Closing an energy window from both sides: 10 electrons in 8 orbitals of methanethiol

Methanethiol (CH₄S, SMILES CS). Bond lengths in Å: C–S 1.82; C–H4 1.08; S–H6 1.33. We keep 10 electrons in 8 localized RHF/6-31G orbitals, and freeze the other 16. Filled in the mean field: 1 = σ(S–H6), 2 = σ(C–H4), 3 = σ(C–S), 4 = sp(S), 5 = p(S). Empty: 6 = σ*(C–S), 7 = σ*(S–H6), 8 = σ*(C–H4).

H = Σ h_pq E_pq + ½ Σ (pq|rs)(E_pq E_rs − δ_qr E_ps), where E_pq = a_p†a_q + b_p†b_q, and a and b annihilate up and down electrons. Our bounds are for this finite model, defined by these rounded integrals, with h_pq = h_qp, (pq|rs) = (qp|rs) = (rs|pq) and all others zero. Repulsion integrals under 15 were replaced by their mean field. All energies are in millihartree.
h11 = −3873, h22 = −3430, h33 = −4147, h44 = −3922, h55 = −3622, h66 = −3399, h77 = −3126, h88 = −2531, h12 = 27, h13 = −154, h14 = −229, h16 = 69, h17 = −411, h18 = −16, h23 = −146, h24 = −20, h26 = −117, h27 = −25, h28 = −292, h34 = −217, h36 = 206, h37 = −35, h38 = −46, h46 = 158, h47 = −39, h67 = −52, h68 = −6, h78 = 4
(11|11) = 608, (11|22) = 201, (11|33) = 350, (11|44) = 368, (11|55) = 390, (11|66) = 336, (11|77) = 542, (11|88) = 203, (22|22) = 685, (22|33) = 384, (22|44) = 221, (22|55) = 229, (22|66) = 393, (22|77) = 208, (22|88) = 634, (33|33) = 576, (33|44) = 366, (33|55) = 383, (33|66) = 510, (33|77) = 344, (33|88) = 380, (44|44) = 575, (44|55) = 455, (44|66) = 369, (44|77) = 386, (44|88) = 216, (55|55) = 467, (55|66) = 364, (55|77) = 380, (55|88) = 225, (66|66) = 498, (66|77) = 330, (66|88) = 391, (77|77) = 529, (77|88) = 207, (88|88) = 635
(13|13) = 16, (14|14) = 23, (15|15) = 27, (16|16) = 16, (17|17) = 140, (23|23) = 17, (26|26) = 21, (28|28) = 157, (34|34) = 25, (35|35) = 25, (36|36) = 130, (37|37) = 15, (38|38) = 16, (45|45) = 82, (46|46) = 43, (47|47) = 47, (56|56) = 18, (57|57) = 19, (68|68) = 20
(11|13) = 18, (11|14) = 34, (11|17) = −50, (11|18) = 16, (11|28) = 28, (11|36) = −70, (11|37) = 27, (11|47) = 63, (22|16) = −16, (22|17) = 27, (22|23) = 20, (22|27) = 25, (22|36) = 110, (22|38) = 23, (22|46) = −39, (22|47) = −16, (33|13) = 22, (33|16) = −27, (33|17) = 62, (33|23) = 22, (33|26) = 26, (33|28) = 79, (33|34) = 36, (33|36) = 31, (33|46) = −57, (44|16) = 16, (44|17) = 92, (44|26) = 16, (44|28) = 16, (44|36) = −96, (44|37) = −17, (44|46) = 19, (44|47) = −25, (44|67) = 26, (55|14) = 21, (55|17) = 73, (55|26) = 16, (55|28) = 23, (55|34) = 19, (55|36) = −78, (66|16) = −18, (66|17) = 59, (66|23) = 16, (66|26) = 19, (66|28) = 89, (66|34) = 17, (66|36) = 48, (66|46) = −38, (77|14) = 16, (77|17) = −58, (77|28) = 24, (77|36) = −68, (77|37) = 18, (77|47) = 41, (88|16) = −17, (88|17) = 24, (88|27) = 23, (88|28) = −21, (88|36) = 113, (88|38) = 17, (88|46) = −38
(14|17) = 15, (14|46) = 15, (14|47) = 28, (15|45) = 24, (15|57) = 20, (17|36) = −26, (17|47) = −16, (23|26) = 17, (23|68) = 15, (26|68) = 17, (28|36) = 45, (34|46) = −29, (34|47) = −16, (35|45) = 22, (35|56) = −19, (38|68) = 16, (45|56) = −15, (45|57) = 15, (46|47) = 19

We want a narrow window on the energy E of the lowest singlet. Is the lower bound or the trial state more at fault? The variational 2-RDM (two-electron reduced density matrix) lower bound, or bootstrap, is a semidefinite program. Its unknowns are the one- and two-body moments (expectation values), and it minimizes ⟨H⟩ under conditions that the true state meets. The moments that it finds, the minimizer, need not be those of any state. They can be taken real, and averaged over spin rotations and the changes of orbitals' signs that leave H unchanged. We start with the sum rules ⟨N⟩ = 10, ⟨E_pq N⟩ = 10⟨E_pq⟩ and ⟨S²⟩ = 0, and with ⟨O†O⟩ ≥ 0 for every O that removes two electrons (the P condition), adds two (Q) or moves one (G). At each step we try further conditions, going on to larger ones, up to a limit, if none gains much. We shortlist them by their results, and from that list keep the cheapest that gains at least half as much as the best. We then try some larger trial states, and take the smallest that would gain more than that condition did. As if full CI were out of reach, we allow at most 999 coefficients.

For orbital 1, say, α1 = a1†a1, β1 = b1†b1, α1′ = 1 − α1, n1 = E11, m1 = 2 − n1, and z1 projects on zero occupation. A configuration lists the number of electrons in each orbital. The upper bound comes from a cheap configuration-interaction (CI) trial state, here CI in the configurations 22222000, 20222002, 02222020, 22022200, 21122101, 12122110, 22202020 and 22202200, at −22165.423. Its main configurations, with their weights rounded down, are 22222000 97.1%, 02222020 0.86%, 22022200 0.83%, 20222002 0.74%, 21122101 0.17%, 12122110 0.06%. We start from the minimizer's likeliest configuration, and add others, now and later, in order of their gains in perturbation theory. Numbers are computed in floating point unless they are called proved. Proved bounds are rounded outwards. Unproved energies and gains can be off by 1 in their last digit, as we round them so that they add up. Working uses the printed numbers, an expectation value given without working uses the unrounded moments, and a 0 may be a small number rounded.

Step 1. P, Q and G give −22173.554, which leaves a gap of 8.131. We show a few of the moments, rounded, in units of 10⁻⁴. We mostly pick ones that differ a lot from the trial state's, or that a test below depends on.
moment | meaning | trial state | minimizer
m2n6 | holes in σ(C–H4) times electrons in σ*(C–S) | 18 | 92
m2n7 | holes in σ(C–H4) times electrons in σ*(S–H6) | 0 | 203
m2n8 | holes in σ(C–H4) times electrons in σ*(C–H4) | 318 | 370
n7n8 | electrons in σ*(S–H6) times electrons in σ*(C–H4) | 0 | 190
E32² | a pair from σ(C–H4) to σ(C–S) | 0 | 83
E63² | a pair from σ(C–S) to σ*(C–S) | −1798 | −2011
E71² | a pair from σ(S–H6) to σ*(S–H6) | −1829 | −2048
Against the trial state, the minimizer changes the terms of H that move no electrons by +16.07. Among the others, it saves most on moving a pair from σ(S–H6) to σ*(S–H6) (−3.06), then a pair from σ(C–S) to σ*(C–S) (−2.76), then an electron from σ(S–H6) to sp(S) (−2.27).
With K = n6 + n7 + n8 electrons excited, ⟨K(K − 1)⟩/⟨K⟩ would be 1 for double excitations alone. It is 1.00 in the trial state and 1.95 in the minimizer, whose excitations come in larger bunches.

Erdahl's T1 condition is ⟨O†O + OO†⟩ ≥ 0 for any sum O of products of three annihilators. The three-body terms cancel. T2 is like T1, but for products of a creator followed by two annihilators. The negative eigenvalues of the whole T1 matrix, over spin orbitals, add up to −665 in those units, with most weight on products of the orbitals 268 (10%), 278 (6%), 366 (5%) and 127 (5%). Those of T2 add up to −4016, led by 6†17 (3%), 7†36 (3%), 7†17 (3%) and 3†28 (2%).

To find the numbered tests, we scan thousands of simple inequalities at the minimizer, and pick a few that it breaks, favouring short ones with a large estimated gain.

(1) This tests the amplitude for moving a pair from σ(C–H4) to σ(C–S) with the T2 operators u = a3†a2a8, v = b2†b3a8 and w = b6†a8b8, writing (u,v) for ⟨u†v + vu†⟩.
(u,u) = ⟨α2α3′α8 + α2′α3α8′⟩ = ⟨α2′ − α2′α3′ − α2′α8 + α3′α8⟩ = 98 − 15 − 97 + 13 = −1, which is already impossible
(v,v) = ⟨β2′β3α8 + β2β3′α8′⟩ = ⟨β3′ − β2′β3′ + β2′α8 − β3′α8⟩ = 128 − 15 + 88 − 17 = 184
(w,w) = ⟨β6′α8β8 + β6α8′β8′⟩ = ⟨β6 − β6α8 − β6β8 + α8β8⟩ = 151 − 19 − 15 + 88 = 205
(u,v) = ⟨a3†b3†b2a2⟩ = 41
(u,w) = ⟨−a3†b8†b6a2⟩ = 16
(v,w) = ⟨−b2†b8†b6b3⟩ = 1
For O = 10u − 2v − w, (O,O) = 100(−1) + 4(184) + 205 − 40(41) − 20(16) + 4(1) = −1115, which is impossible. The trial state gives 748.

(2) X = α6 + α8 − α2′ takes integer values, so X(X − 1) ≥ 0.
⟨½X(X − 1)⟩ = ⟨α2′ − α2′α6 − α2′α8 + α6α8⟩ = 98 − 22 − 97 + 15 = −6, which is impossible. The trial state gives 0.

T2′ extends T2 by letting each of its two squares add its own single annihilators, on any of the same orbitals, to O. Braces limit O to some orbitals. Three sets in braces give the orbitals for each of O's three factors. Doublet or quartet limits O to that spin. We can ask that a few orbitals have a positive reduced density matrix, with only the electron numbers and spins that the other orbitals can complete. Its higher moments are new unknowns, shared with any other condition on those orbitals.
A condition's cost is its number of Lagrange multipliers: one for an equation or inequality, and r(r + 1)/2 for each spin block with r rows, which makes 6304 for P, Q and G. Its least eigenvalue is that of its matrix at the current minimizer, in the moments' units, with a row for each distinct product of operators. Its gain is the rise in the bound when we add it and solve again. A density matrix has a row for each allowed state. Higher moments are chosen to make the least eigenvalue as large as possible, even where kept conditions share them.
To search for good orbitals for a type of condition, we estimate the gains of many choices, solve with up to three of the most promising, and list the best. Other candidates may just take the orbitals of a numbered test. In all we solve with 11 conditions, and list 7.
condition | cost | least eigenvalue | gain
(1) with any coefficients | 6 | −11 | 0.127
(2) for every choice of orbitals | 56 | – | 0.063
T2 on {2,3,8} | 423 | −13 | 0.179
T2′ on {2,3,8} | 606 | −14 | 0.329
density matrix of {2,3,6,8} | 902 | −0.53 | 0.661
quartet T2 on {2,6,7}†{1,3,6,7,8}{2,3,6,7,8} | 1035 | −18 | 0.392
T2′ on {2,3,8}†{6,8}{2,6,7,8} | 1201 | −12 | 0.378
We keep the density matrix of {2,3,6,8}, and the gap falls to 7.470.

We can also lower the upper bound. The trial state has 10 coefficients, one for each spin-adapted configuration, and we try some with more.
trial state | coefficients | fall in energy
the same CI with 12212020, 22202110, 22112200 and 20022202 added | 14 | 3.137
CISD (up to two electrons moved from 22222000) | 136 | 4.629
multireference CISD (up to two electrons moved from 22222000, 02222020 or 22022200) | 317 | 5.689
CI with at most two singly occupied orbitals | 476 | 1.403
We move to the same CI with 12212020, 22202110, 22112200 and 20022202 added, at −22168.560, and the gap falls to 4.333.

Step 2.
moment | meaning | trial state | minimizer
m1m2 | holes in σ(S–H6) times holes in σ(C–H4) | 0 | 152
m2n7 | holes in σ(C–H4) times electrons in σ*(S–H6) | 0 | 180
n6n7 | electrons in σ*(C–S) times electrons in σ*(S–H6) | 10 | 146
E71² | a pair from σ(S–H6) to σ*(S–H6) | −1925 | −2052
E76² | a pair from σ*(C–S) to σ*(S–H6) | 16 | 135
⟨K(K − 1)⟩/⟨K⟩ is 1.75, against 1.01 in the trial state.

The negative eigenvalues of T1 add up to −484, led by 278 (11%), 136 (7%), 167 (6%) and 177 (5%). Those of T2 add up to −2795, led by 7†36 (5%), 6†17 (4%), 7†17 (3%) and 3†17 (3%).

(3) This tests the amplitude for moving a pair from σ*(C–S) to σ*(S–H6) with the T2 operators u = b6†a1a7, v = b6†a4a7 and w = b7†a1a6.
(u,u) = ⟨α1β6′α7 + α1′β6α7′⟩ = ⟨α7 + α1′β6 − α1′α7 − β6α7⟩ = 147 + 31 − 123 − 39 = 16
(v,v) = ⟨α4β6′α7 + α4′β6α7′⟩ = ⟨α7 + α4′β6 − α4′α7 − β6α7⟩ = 147 + 20 − 26 − 39 = 102
(w,w) = ⟨α1α6β7′ + α1′α6′β7⟩ = ⟨α6 − α1′α6 + α1′β7 − α6β7⟩ = 148 − 30 + 121 − 39 = 200
(u,v) = ⟨−a4†a1β6 + a4†a1α7⟩ = −5 + 37 = 32
(u,w) = ⟨−a7†b7†b6a6⟩ = −67
(v,w) = 0
For O = 4u − v + w, (O,O) = 16(16) + 102 + 200 − 8(32) + 8(−67) − 2(0) = −234, which is impossible. The trial state gives 248. Mixing in 234/482 ≈ 49% of the trial state would repair it, so alone it can close at most that much of the gap.

(4) X = α7 + α8 − α2′ takes integer values, so X(X − 1) ≥ 0.
⟨½X(X − 1)⟩ = ⟨α2′ − α2′α7 − α2′α8 + α7α8⟩ = 97 − 46 − 94 + 38 = −5, which is impossible. The trial state gives 0.

We solve with 11 conditions, and list 8.
condition | cost | least eigenvalue | gain
(3) alone | 1 | – | 0.145
(4) alone | 1 | – | 0.008
(4) for every choice of orbitals | 56 | – | 0.008
T2 on {1,3,7} | 423 | −17 | 0.091
doublet T1 on {1,7}{1,3,4,6}{3,4,6,7} | 528 | −21 | 0.297
quartet T2 on {2,6,7}†{1,3,6,7,8}{2,3,6,7,8} | 1035 | −19 | 0.197
T2′ on {1,3,4,7}†{6,7}{1,3,6,7} | 1921 | −29 | 0.371
T2 on {1,3,6,7}†{1,6,7}{1,3,6,7} | 2130 | −33 | 0.312
We keep doublet T1 on {1,7}{1,3,4,6}{3,4,6,7}, and the gap falls to 4.036.

trial state | coefficients | fall in energy
the same CI with 02022220 and 00222022 added | 16 | 0.514
the same CI with 02022220, 00222022, 22220020, 22220200, 20222200, 12122200, 21122002 and 21122200 added | 22 | 1.549
CI with no singly occupied orbital (DOCI) | 56 | −5.777
CISD (up to two electrons moved from 22222000) | 136 | 1.492
We move to the same CI with 02022220 and 00222022 added, at −22169.074, and the gap falls to 3.522.

Step 3. The unit is now 10⁻⁵.
moment | meaning | trial state | minimizer
z2 | σ(C–H4) empty | 785 | 846
m2n7 | holes in σ(C–H4) times electrons in σ*(S–H6) | 31 | 1578
n7n8 | electrons in σ*(S–H6) times electrons in σ*(C–H4) | 31 | 1378
E31 | an electron from σ(S–H6) to σ(C–S) | 0 | 456
E63² | a pair from σ(C–S) to σ*(C–S) | −19339 | −20069
Against the trial state, the minimizer changes the terms of H that move no electrons by +7.14. Among the others, it saves most on moving an electron from σ(S–H6) to σ(C–S) (−1.24), then a pair from σ(C–S) to σ*(C–S) (−0.95), then a pair from p(S) to σ*(S–H6) (−0.79).
⟨K(K − 1)⟩/⟨K⟩ is 1.57, against 1.03 in the trial state.

The negative eigenvalues of T1 add up to −2955, led by 278 (12%), 368 (7%), 268 (7%) and 178 (6%). Those of T2 add up to −19187, led by 7†36 (4%), 7†17 (3%), 6†17 (3%) and 8†28 (3%).

(5) This tests the amplitude for moving an electron from σ(C–H4) to σ*(S–H6) with the T2 operators u = b2†a2a8 and v = b7†a2a8.
(u,u) = ⟨α2β2′α8 + α2′β2α8′⟩ = ⟨α2′ − α2′β2′ − α2′α8 + β2′α8⟩ = 968 − 846 − 940 + 836 = 18
(v,v) = ⟨α2β7′α8 + α2′β7α8′⟩ = ⟨α8 + α2′β7 − α2′α8 − β7α8⟩ = 958 + 379 − 940 − 328 = 69
(u,v) = ⟨b7†b2α2′ − b7†b2α8⟩ = 23 − (−42) = 65
For O = 2u − v, (O,O) = 4(18) + 69 − 4(65) = −119, which is impossible. The trial state gives 4.1.

We solve with 17 conditions, and list 9. From a long list like this one we also drop some at random, but never the best of all.
condition | cost | least eigenvalue | gain
(5) alone | 1 | – | 0.011
doublet T1 on {8}{2,3,7}{2,3,7} | 45 | −97 | 0.056
T2 on {2,7,8} | 423 | −62 | 0.017
density matrices of {1,4,6,7} and {3,4,6,7} | 1804 | −3.4 | 0.355
T2′ on {1,3,4,7}†{6,7}{1,3,6,7} | 1921 | −69 | 0.122
T2′ on {1,3,4,6,7}†{6,7}{1,3,6,7} | 2810 | −122 | 0.197
T2 on {2,4,6,7}†{1,3,4}{4,6,7} | 2874 | −105 | 0.102
quartet T2 on {1,3,4,6,7}†{2,3,6,7}{1,3,4,6,7,8} | 4095 | −116 | 0.429
T1 on {1,2,3,4,5,6,7} | 6958 | −118 | 0.393
We keep the density matrices of {1,4,6,7} and {3,4,6,7}, and the gap falls to 3.167.

trial state | coefficients | fall in energy
the same CI with 22220020, 22220200, 20222200 and 12122200 added | 20 | 0.760
the same CI with 22220020, 22220200, 20222200, 12122200, 21122002, 12122020, 21122200 and 02222200 added | 24 | 1.279
CISD (up to two electrons moved from 22222000) | 136 | 0.978
multireference CISD (up to two electrons moved from 22222000, 02222020 or 22022200) | 317 | 2.038
We move to the same CI with 22220020, 22220200, 20222200 and 12122200 added, at −22169.834, and the gap falls to 2.407.

Step 4. The unit is now 10⁻⁴.
moment | meaning | trial state | minimizer
m2n7 | holes in σ(C–H4) times electrons in σ*(S–H6) | 3 | 156
n7n8 | electrons in σ*(S–H6) times electrons in σ*(C–H4) | 3 | 159
E31 | an electron from σ(S–H6) to σ(C–S) | 15 | 46
E71² | a pair from σ(S–H6) to σ*(S–H6) | −1987 | −2046
E72n8 | an electron from σ(C–H4) to σ*(S–H6), times electrons in σ*(C–H4) | 0 | −18
⟨K(K − 1)⟩/⟨K⟩ is 1.50, against 1.03 in the trial state.

The negative eigenvalues of T1 add up to −240, led by 268 (9%), 128 (9%), 368 (8%) and 238 (8%). Those of T2 add up to −1428, led by 8†28 (4%), 7†17 (4%), 2†28 (3%) and 1†17 (3%).

(6) This tests the amplitude for moving an electron from σ(C–H4) to σ*(S–H6) with the T2 operators u = b2†a2a8, v = b7†a2a8 and w = b7†a2a7.
(u,u) = ⟨α2β2′α8 + α2′β2α8′⟩ = ⟨α2′ − α2′β2′ − α2′α8 + β2′α8⟩ = 97 − 84 − 94 + 84 = 3
(v,v) = ⟨α2β7′α8 + α2′β7α8′⟩ = ⟨α8 + α2′β7 − α2′α8 − β7α8⟩ = 96 + 38 − 94 − 39 = 1
(w,w) = ⟨α2α7β7′ + α2′α7′β7⟩ = ⟨α7 − α2′α7 + α2′β7 − α7β7⟩ = 144 − 40 + 38 − 136 = 6
(u,v) = ⟨b7†b2α2′ − b7†b2α8⟩ = 3 − (−5) = 8
(u,w) = ⟨−a8†b7†b2a7⟩ = 0
(v,w) = ⟨a8†a7 − a8†a7α2′ − a8†a7β7⟩ = −3 − 0 − 0 = −3
For O = 5u − 5v − w, (O,O) = 25(3) + 25(1) + 6 − 50(8) − 10(0) + 10(−3) = −324, which is impossible. The trial state gives 9.

We solve with 13 conditions, and list 9.
condition | cost | least eigenvalue | gain
T2 on {2,7}†{2}{7,8} | 46 | −6.1 | 0.034
(6) for every choice of orbitals | 336 | – | 0.032
T2 on {1,2,3,6,7,8}†{2}{6,8} | 378 | −6.3 | 0.045
doublet T1 on {1,8}{2,3,7}{1,2,3,6,7} | 780 | −9.3 | 0.066
quartet T2 on {1,3,4,6,7}†{2,3,6,7}{1,3,4,6,7,8} | 4095 | −7.6 | 0.220
quartet T2 on {1,2,4,6,7,8}†{1,3,4,6,7,8}{2,3,4,6,7,8} | 8001 | −12 | 0.251
T2 on {1,2,3,7,8} | 9150 | −20 | 0.106
doublet T1 | 14196 | −11 | 0.388
all of T1 | 15792 | −11 | 0.408
We keep quartet T2 on {1,3,4,6,7}†{2,3,6,7}{1,3,4,6,7,8}, and the gap falls to 2.187.

trial state | coefficients | fall in energy
the same CI with 21122200, 02222200, 21122002 and 12122020 added | 24 | 0.519
CI with a fixed number of electrons in each group of orbitals (2 in {1,7}, 2 in {2,8}, 2 in {3,6}, 2 in {4}, 2 in {5}) | 37 | −5.601
multireference CISD (up to two electrons moved from 22222000 or 02222020) | 228 | 0.873
CISDT (up to three electrons moved from 22222000) | 466 | 0.289
We move to the same CI with 21122200, 02222200, 21122002 and 12122020 added, at −22170.353, and the gap falls to 1.668.

We stop here, at our limit of four steps.

These four additions cost 7329. Leaving out each addition in turn would lose 0.600, 0.000, 0.146 and 0.220. So doublet T1 on {1,7}{1,3,4,6}{3,4,6,7} could now be dropped. For comparison, with the last trial state, P, Q and G would leave 1.764 with all of T1 at a cost of 15792, or 1.012 with all of T2′ at a cost of 164856.

For the conditions that we kept, the Lagrange multipliers write H as a constant plus terms with nonnegative expectation values (a sum-of-squares certificate, too long to print). Rounding them and the trial state, checking in exact arithmetic and rounding the result outwards proves −22172.022 ≤ E ≤ −22170.352.
Evaluating the certificate in the trial state shows where the remaining gap is, rounded so as to add up: 0.105 in P, 0.242 in Q, 0.609 in G, 0.176 in the density matrix of {2,3,6,8}, 0.279 in the density matrices of {1,4,6,7} and {3,4,6,7} and 0.257 in quartet T2 on {1,3,4,6,7}†{2,3,6,7}{1,3,4,6,7,8}. The other condition has under 0.001. Full CI, which is affordable here, gives −22171.324, so 0.971 of the gap is the trial state's own error.